Sums of squares for the gap of a 5-state chain with a matrix-product ground state

On an infinite chain with the states |0⟩, |1⟩, |2⟩, |3⟩, |4⟩, Ω has amplitudes ⋯A(s₁)A(s₂)⋯, where
A(0) = [[1,0,0], [0,0,0], [0,0,1]]
A(1) = [[0,0,0], [0,0,0], [1,0,0]]
A(2) = [[0,1,0], [0,0,−1], [1,0,0]]
A(3) = [[0,0,0], [0,1,0], [0,0,0]]
A(4) = [[0,0,1], [0,0,0], [0,−1,0]]
In H = Σhᵢ, each h = 2P₁ + 2P₂ + P₃ + P₄ acts on 2 adjacent sites. The P's project on the spans of these orthogonal vectors (squared norms in brackets):
P₁: φ₁ = |03⟩ (1); φ₂ = |11⟩ (1); φ₃ = |13⟩ (1); φ₄ = |30⟩ (1); φ₅ = |31⟩ (1); φ₆ = |34⟩ (1)
P₂: φ₇ = |00⟩ − |42⟩ (2); φ₈ = |14⟩ − |24⟩ + |33⟩ (3); φ₉ = 3|00⟩ − 4|14⟩ − 2|24⟩ + 2|33⟩ − 6|41⟩ + 3|42⟩ (78)
P₃: φ₁₀ = |01⟩ − |10⟩ (2); φ₁₁ = |23⟩ + |44⟩ (2); φ₁₂ = |01⟩ − 2|02⟩ + |10⟩ + |23⟩ − |44⟩ (8); φ₁₃ = 3|01⟩ + 2|02⟩ + 3|10⟩ − 8|20⟩ − |23⟩ + 8|32⟩ + |44⟩ (152)
P₄: φ₁₄ = |12⟩ + |43⟩ (2); φ₁₅ = |04⟩ − |21⟩ + |22⟩ (3); φ₁₆ = 4|04⟩ + 3|12⟩ + 2|21⟩ − 2|22⟩ − 6|40⟩ − 3|43⟩ (78)
Bound the bulk gap Δ.

All bounds are rounded outwards (lower ones down, upper ones up). The percentage after “at least” comes from the printed bounds, and is rounded down.

The entries of A(s₁)A(s₂) give the 2-site states that occur in Ω:
(1,1): |00⟩ + |41⟩ + |42⟩
(1,2): |02⟩ + |23⟩ − |44⟩
(1,3): |04⟩ − |22⟩ + |40⟩
(2,1): −|21⟩ − |22⟩
(2,2): |24⟩ + |33⟩
(2,3): −|20⟩ − |32⟩
(3,1): |01⟩ + |02⟩ + |10⟩ + |20⟩
(3,2): −|04⟩ + |12⟩ + |22⟩ − |43⟩
(3,3): |00⟩ + |14⟩ + |24⟩ + |42⟩
They span 9 of 25 dimensions. Products of length 2 span all 3×3 matrices and 3 sites have exactly 9 zero-energy states. So on any longer stretch those differ only by their end indices, and Ω is the infinite chain's only one.

The transfer map E(X) = ΣA(s)XA(s)ᵀ is [[1,1,1], [0,1,1], [2,1,1]] on X₁₁,X₂₂,X₃₃ and [[0,−1,0], [0,0,−1], [1,−1,1]] on X₁₂,X₂₃,X₃₁ (likewise transposed). From x²(x − 3)(x³ − x² − x − 1)² = 0 its top eigenvalue is λ = 3, with left eigenvector L = diag(1, 1, 1) and right R = diag(3, 2, 4). The next in modulus is 1.839, so the correlation length is 2.04.

Upper bound. Superpose, with phases zˣ = e^(ikx), the states in which site x has B in place of A, where B(0) = 2e₁₃, B(1) = 2e₃₃, B(2) = e₁₁ + 4e₃₃, B(3) = −e₃₂, B(4) = −e₃₁ in matrix units eᵢⱼ. A term of H feels only the copies with B under it, and each φ with N ≠ 0 contributes:
φ | N = ⟨φ|BA + zAB⟩ | weight × tr(N†LNR)/‖φ‖²
φ₁ | −ze₃₂ | 4
φ₂ | 2e₃₁ | 24
φ₇ | (2−2z)e₁₃ + e₃₂ | 34 − 32 cos k
φ₈ | −e₁₃ − ze₂₁ + e₃₂ | 6
φ₉ | (4+6z)e₁₃ − 2ze₂₁ + 11e₃₂ | 154/13 + (64/13) cos k
φ₁₀ | 2e₁₁ − 2e₃₃ | 14
φ₁₁ | −ze₁₁ + ze₂₂ − e₃₃ | 9/2
φ₁₂ | (−2−z)e₁₁ + ze₂₂ + (3−4z)e₃₃ | 117/8 − (21/2) cos k
φ₁₃ | (2+z)e₁₁ − ze₂₂ + (−19+4z)e₃₃ | 1525/152 − (149/38) cos k
φ₁₄ | −ze₁₂ + (2+z)e₃₁ | 17/2 + 6 cos k
φ₁₅ | −e₁₂ − 2ze₂₃ | 6
φ₁₆ | (−10+3z)e₁₂ + 4ze₂₃ + (12−3z)e₃₁ | 19/2 − (56/13) cos k
The sum 36310/247 − (9832/247) cos k, over λ²tr(LR) = 81, is the energy per site: 2942/2223 at k = 0. Copies 0,1,2,3 sites apart overlap by 104/27, 88/81, 268/243, 2/3, and the Fourier sum of all overlaps is the squared norm per site, 730/63. So Δ ≤ 0.115. The single mode Σₓe^(ikx)(Oₓ − ⟨O⟩)Ω with O = |2⟩⟨0| and k = 0 gives 0.415. Optimizing B on 1, 2, 3 sites (36, 180, 900 parameters, 6 s) gives Δ ≤ 0.0998, 0.0819, 0.0794 at k = 0.

Lower bounds. Let εₘ be the least nonzero level of m consecutive terms with open ends. Terms more than 1 apart commute, so their products are ≥ 0, and ‖h‖ ≤ 2. Squaring the block and adding its translates, as Knabe did, then gives Δ ≥ (mεₘ − 2)/(m − 1), which no length below makes positive. More flexibly, a semidefinite program makes Σᵢⱼhᵢhⱼ/(m − |i − j|) − γΣhᵢ/m + Y⊗1 − 1⊗Y ≥ 0 on the block, where Y acts on the excited states of m − 1 terms, within each class of strings that they connect. Over all translates Y cancels and only distant products are missing, so H² ≥ γH and Δ ≥ γ.
m | largest matrix | εₘ ≥ | unknowns in Y | γ | seconds
2 | 39 | 0.1480 | 28 | fails (≈ −0.85) | 0.1
3 | 203 | 0.1222 | 1902 | fails (≈ −0.0010) | 6

So Δ ≤ 0.0794, and none of these lower bounds is positive. The level ε₃ exceeds Δ by at least 53%. A ring of 6 sites has gap 0.0766 (uncertified).